14 strictly correlated electrons in a harmonic dot

In the continuous plane, 14 electrons have the angle-averaged density ρ of oscillator orbitals of unit length. By radial nodes and angular momentum, the occupations are 1 in (0, 0), 2 in (0, 1), 2 in (0, 2), 1 in (1, 0), 2 in (0, 3), 2 in (1, 1), 2 in (0, 4) and 2 in (1, 2). Pairs at distance d repel with w = 1/√(d² + 0.25). V is the least mean repulsion of any plan, a joint distribution of the 14 positions with density ρ.

Bounds on V are rounded outwards (lower ones down, upper ones up), and percentages come from the printed numbers.

A first bound uses only ∫r²ρ = 1·1 + 2·2 + 2·3 + 1·3 + 2·4 + 2·4 + 2·5 + 2·5 = 50. As Σ_{i<j} d² = 14Σ|r_i|² − |Σr_i|², the mean d² of the 91 pairs is at most (2/13)·50 ≈ 7.69, and since w is falling and convex in d², V is at least 91 times w at that d²: V ≥ 32.2.

Upper bounds. The mean number N(r) within r is 1, 2, … at r = 0.658, 0.908, 1.11, 1.29, 1.46, 1.63, 1.78, 1.92, 2.06, 2.20, 2.35, 2.53, 2.78. Cut ρ into 2800 thin annuli of equal weight, deal them into 200 equally likely configurations, optimize each one's angles and rotate it at random. Placing electrons at N(r) = t, 1 + t, 2 + t, … for 0 < t < 1 gives V ≤ 40.8314, the zigzag t, 2 − t, 2 + t, 4 − t, 4 + t, … gives 40.7863, and annealing the deal gives 40.7627 (11 s).

Lower bounds. Suppose w ≥ g = u(r) + u(r′) + Σ_{l≤L} K_l(r, r′) cos lθ at all radii and mutual angles θ, where each kernel K_l is positive semidefinite. Summed over all pairs and self-pairs, its term is a sum of squared multipole moments, which average at least those of ρ (zero for l > 0). So V ≥ 13∫ρu + ½∬ρρK₀ − ½Σ∫ρK_l(r, r). A semidefinite program finds g in 20 radial splines, and interval arithmetic checks it everywhere, lowering it slightly where needed. Gaps to the best plan are relative to its repulsion:
L | unknowns | V ≥ | gap | time | g at r = r′ = 1.8
0 | 210 | 28.1421 | 31% | 5 s | 0.275
1 | 420 | 35.9616 | 12% | 9 s | 0.385 + 0.163 cos θ
2 | 630 | 38.8372 | 4.7% | 9 s | 0.446 + 0.249 cos θ + 0.079 cos 2θ
3 | 840 | 40.0120 | 1.8% | 12 s | 0.483 + 0.303 cos θ + 0.121 cos 2θ + 0.041 cos 3θ
4 | 1050 | 40.4922 | 0.66% | 16 s | 0.508 + 0.343 cos θ + 0.154 cos 2θ + 0.066 cos 3θ + 0.022 cos 4θ
6 | 1470 | 40.7308 | 0.078% | 22 s | 0.533 + 0.382 cos θ + 0.186 cos 2θ + 0.093 cos 3θ + 0.043 cos 4θ + 0.018 cos 5θ + 0.005 cos 6θ
8 | 1890 | 40.7400 | 0.056% | 36 s | 0.537 + 0.389 cos θ + 0.192 cos 2θ + 0.098 cos 3θ + 0.048 cos 4θ + 0.021 cos 5θ + 0.007 cos 6θ + 0.002 cos 7θ
12 | 2730 | 40.7402 | 0.055% | 54 s | 0.537 + 0.388 cos θ + 0.191 cos 2θ + 0.097 cos 3θ + 0.047 cos 4θ + 0.021 cos 5θ + 0.007 cos 6θ + 0.002 cos 7θ
Terms of g under 0.0005 in size are left out.

So 40.7402 ≤ V ≤ 40.7627. What follows is uncertified.

The bound's derivative approximates the Kantorovich potential v = δV/δρ; a trap −v would balance the repulsion. The last three columns are averages over the best plan, for an electron at r and for the count within r:
r | N(r) | ρ | v − v(3.2) | outward force | distance to nearest neighbour | count's variance
0.31 | 0.20 | 0.69 | 3.84 | 0.31 | 1.2 | 0.2
0.52 | 0.60 | 0.76 | 3.76 | 0.54 | 1.2 | 0.2
0.91 | 2.01 | 0.81 | 3.47 | 0.94 | 1.2 | 0.7
1.2 | 3.49 | 0.73 | 3.15 | 1.2 | 1.2 | 0.2
1.4 | 4.62 | 0.66 | 2.89 | 1.4 | 1.2 | 0.3
1.7 | 6.48 | 0.62 | 2.41 | 1.7 | 1.2 | 0.3
1.9 | 7.85 | 0.59 | 2.06 | 1.8 | 1.2 | 0.6
2.1 | 9.28 | 0.54 | 1.70 | 1.8 | 1.3 | 1.2
2.3 | 10.65 | 0.45 | 1.34 | 1.7 | 1.4 | 0.4
2.5 | 11.83 | 0.33 | 1.00 | 1.6 | 1.4 | 0.2
2.9 | 13.31 | 0.13 | 0.390 | 1.4 | 1.6 | 0.3
3.2 | 13.78 | 0.046 | 0 | 1.2 | 1.8 | 0.2

How closely the rounded series for g follow w at r = r′ = 1.8 (rounded and not yet lowered, they can slightly exceed it):
θ | w | L = 1 | L = 2 | L = 4 | L = 12
15° | 1.457 | 0.542 | 0.755 | 1.030 | 1.174
30° | 0.946 | 0.526 | 0.701 | 0.871 | 0.918
45° | 0.682 | 0.500 | 0.622 | 0.682 | 0.682
60° | 0.535 | 0.467 | 0.531 | 0.526 | 0.534
75° | 0.445 | 0.427 | 0.442 | 0.428 | 0.445
90° | 0.385 | 0.385 | 0.367 | 0.376 | 0.386
105° | 0.345 | 0.343 | 0.313 | 0.344 | 0.345
120° | 0.317 | 0.304 | 0.282 | 0.315 | 0.317
150° | 0.285 | 0.244 | 0.270 | 0.277 | 0.286
180° | 0.275 | 0.222 | 0.276 | 0.275 | 0.274

Each program's dual is a relaxed pair distribution. In any plan 14 + 2⟨Σ_{i<j} cos lθ⟩ is a mean square, but these distributions need to keep it nonnegative only for l ≤ L:
l | L = 1 | L = 2 | L = 4 | L = 12 | plan
1 | 0.3 | 0.1 | 0.3 | 0.3 | 0.3
2 | −163 | 1.5 | 0.4 | 0.7 | 0.6
3 | 52 | −154 | 1.6 | 0.5 | 0.6
4 | 177 | 62 | 7 | 4 | 5
5 | −45 | 33 | −104 | 10 | 9
6 | −129 | 152 | 80 | 4 | 5